The second Pᵉ level of four bosons on a centre of charge 6, by projecting the repulsion

Four identical spinless bosons of unit mass and charge −1 move around a fixed charge Z = 6. In the continuum and in atomic units, H = Σᵢ(pᵢ²/2 − 6/rᵢ) + Σᵢ<ⱼ 1/rᵢⱼ. The sector Pᵉ has L = 1 and even parity, with multiplets at E₁ ≤ E₂ ≤ …. Enclose E₂.

Bounds and ranges are rounded outwards (lower ends down, upper ends up), with the blocks' levels rounded down. The shares kept and each step's gap come from the printed numbers.

Without repulsion the orbitals lie at −18/n², and Pᵉ begins with 1s²2p3p at −42.5; 1s²2p4p at −41.625; 1s²2p5p at −41.22. So E₂ ≥ −41.625. As Z → ∞ the second level becomes 1s²2p4p. The hydrogenic Slater integrals of 1s²2p4p, in units of Z, are F⁰ = 5/8 for 1s²; F⁰ = 59/243, G¹ = 112/2187 for 1s2p; F⁰ = 120149/1953125, G¹ = 270144/48828125 for 1s4p; F⁰ = 1457/26244, F² = 65/6561, G⁰ = 560/177147, G² = 2128/531441 for 2p4p.

For a projector P on pair functions, Cauchy–Schwarz gives 1/r₁₂ ≥ P(P r₁₂ P)⁻¹P (Bazley). With a single function this replaces ⟨1/r₁₂⟩ by 1/⟨r₁₂⟩. At Z = 6 the six pairs of 1s²2p4p Pᵉ are:
pair | number | ⟨1/r₁₂⟩ | ⟨r₁₂⟩ | share kept
1s² S | 1 | F⁰ = 3.750 | 0.3646 | 73%
1s2p P° | 2 | F⁰ + G¹/3 = 1.559 | 0.8514 | 75%
1s4p P° | 2 | F⁰ + G¹/3 = 0.3802 | 3.842 | 68%
2p4p Pᵉ | 1 | F⁰ − F²/5 − G⁰ + G²/5 = 0.3071 | 3.951 | 82%
Summed over pairs, that keeps 5.87 of a repulsion of 7.94.

Let P cover all pairs from 1s, 2p–4p, so that a boson outside this set feels no repulsion. Lower all omitted orbitals of each l to the first of them, written for instance ≥3d (Fox). This comparison Hamiltonian splits into blocks. The inner block, with all four in the set, has 21 states, starting at −35.984 and −35.414. The others have infinitely degenerate levels. Here are the lowest few, one for each symmetry of the core, which is named by its largest component:
1s² S + ≥3d, ≥3d: −33.241 − 18/9 − 18/9 ≥ −37.241
1s²2p P° + ≥5p: −35.369 − 18/25 ≥ −36.089
The first undercuts −35.414, so E₂ ≥ −37.241.

Next we add hydrogenic shells or compact orbitals r^(l+j) exp(−12r), j = 0, 1, …, whose one-boson levels are also replaced by lower bounds. Compact (1,1) means one s and one p in all. At each step E₂ lies above the lesser of the two block columns, and below full CI in the same orbitals, all verified in interval arithmetic. Gaps are relative to 6.950, the best CI energy's rise above −41.625, and times leave out the integrals and the other moves.
step | added | states | inner block's second level | lowest other block | CI | gap | seconds | other moves tried, and their gaps
1 | 1s, 2p–4p | 21 | −35.414 | S + ≥3d, ≥3d at −37.241 | −33.294 | 57% | 0.1 | –
2 | 5p–6p, 3d | 220 | −35.680 | P° + ≥7p at −35.724 | −34.472 | 18% | 0.2 | compact (1,1): 47%
3 | compact (1,1) | 483 | −35.117 | P° + ≥7p at −35.161 | −34.544 | 8.9% | 0.1 | 7p: 17%
4 | compact (2,2,1) | 1341 | −34.901 | P° + ≥7p at −34.949 | −34.621 | 4.7% | 0.5 | 7p: 8.2%
5 | compact (3,3,2,1) | 4022 | −34.813 | P° + ≥7p at −34.863 | −34.653 | 3.0% | 0.6 | 7p: 4.0%
6 | compact (5,4,3,2) | 10688 | −34.772 | P° + ≥7p at −34.824 | −34.667 | 2.3% | 2.1 | 7p: 2.3%
7 | 7p | 13349 | −34.771 | P° + ≥8p at −34.738 | −34.667 | 1.5% | 2.3 | compact (7,6,5,4,3): 1.6%
8 | compact (7,6,5,4,3) | 73299 | −34.733 | P° + ≥8p at −34.702 | −34.675 | 0.83% | 16 | 8p: 1.5%; 4d: 1.5%
Step 2 moves the limiting block's ≥3d to ≥4d for two bosons, worth 18(1/9 − 1/16 + 1/9 − 1/16) = 1.75, and the bound, now set by P° + ≥7p, gains 1.517. Step 7 moves the limiting block's ≥7p to ≥8p, worth 18(1/49 − 1/64) = 0.0861, and the bound, now set by the inner block, gains 0.053. Thus −34.733 ≤ E₂ ≤ −34.675, from step 8.

These diagnostics are uncertified, and use unrounded values. The last CI state's repulsion of 5.98 comes mainly from the pair symmetries below. The fourth column is the share that the projection misses in each step's own CI state. The last is how far the second inner level, whichever state that then is, falls if this symmetry's repulsion is dropped.
symmetry | pairs | repulsion | missed at steps 1–8 | fall
S | 1.00 | 3.44 | 26%, 26%, 6.4%, 3.0%, 2.1%, 1.7%, 1.7%, 1.2% | 3.56
P° | 4.00 | 2.37 | 24%, 6.5%, 4.2%, 2.3%, 1.2%, 0.81%, 0.81%, 0.37% | 3.05
Pᵉ | 1.00 | 0.169 | 13%, 2.0%, 1.9%, 1.8%, 1.6%, 1.5%, 1.4%, 1.1% | 0.187
In all 0.050 is missed, 79% of it in S pairs, against a last gap of 0.058. Traces aside, the CI state (in brackets, the inner block's) has 1.999 (1.999) s and 2.001 (2.001) p bosons, and in unscreened orbitals it includes 60% (60%) 1s²2p5p, 16% (15%) 1s²3p5p, 9.6% (9.9%) 1s²2p3p and 7.4% (6.7%) 1s²2p6p.

A core with L = 0 and even parity can't couple with a free boson to Pᵉ. The Pᵉ continuum starts at the lowest P° level of three bosons, which a separate calculation puts in [−34.370, −34.369]. So E₂ is bound by 0.305 to 0.364. Step 8's other eigenvalues put E₁ in [−35.005, −34.942]. With the inner block's next level in place of its second, the best step gives only E₃ ≥ −34.702, which proves no gap above E₂.

Beyond first order, Δ = E₂ + (37/32)Z² − 1.32263Z lies in [−1.044, −0.985]. Projection and CI at other charges give:
Z = 4 (1s, 2p–10p, 3d–5d, 4f–5f, 5g + 14 compact): E₂ in [−14.254, −14.183], Δ in [−1.045, −0.973]
Z = 10 (1s, 2p–5p, 3d + 25 compact): E₂ in [−103.527, −103.377], Δ in [−1.129, −0.978]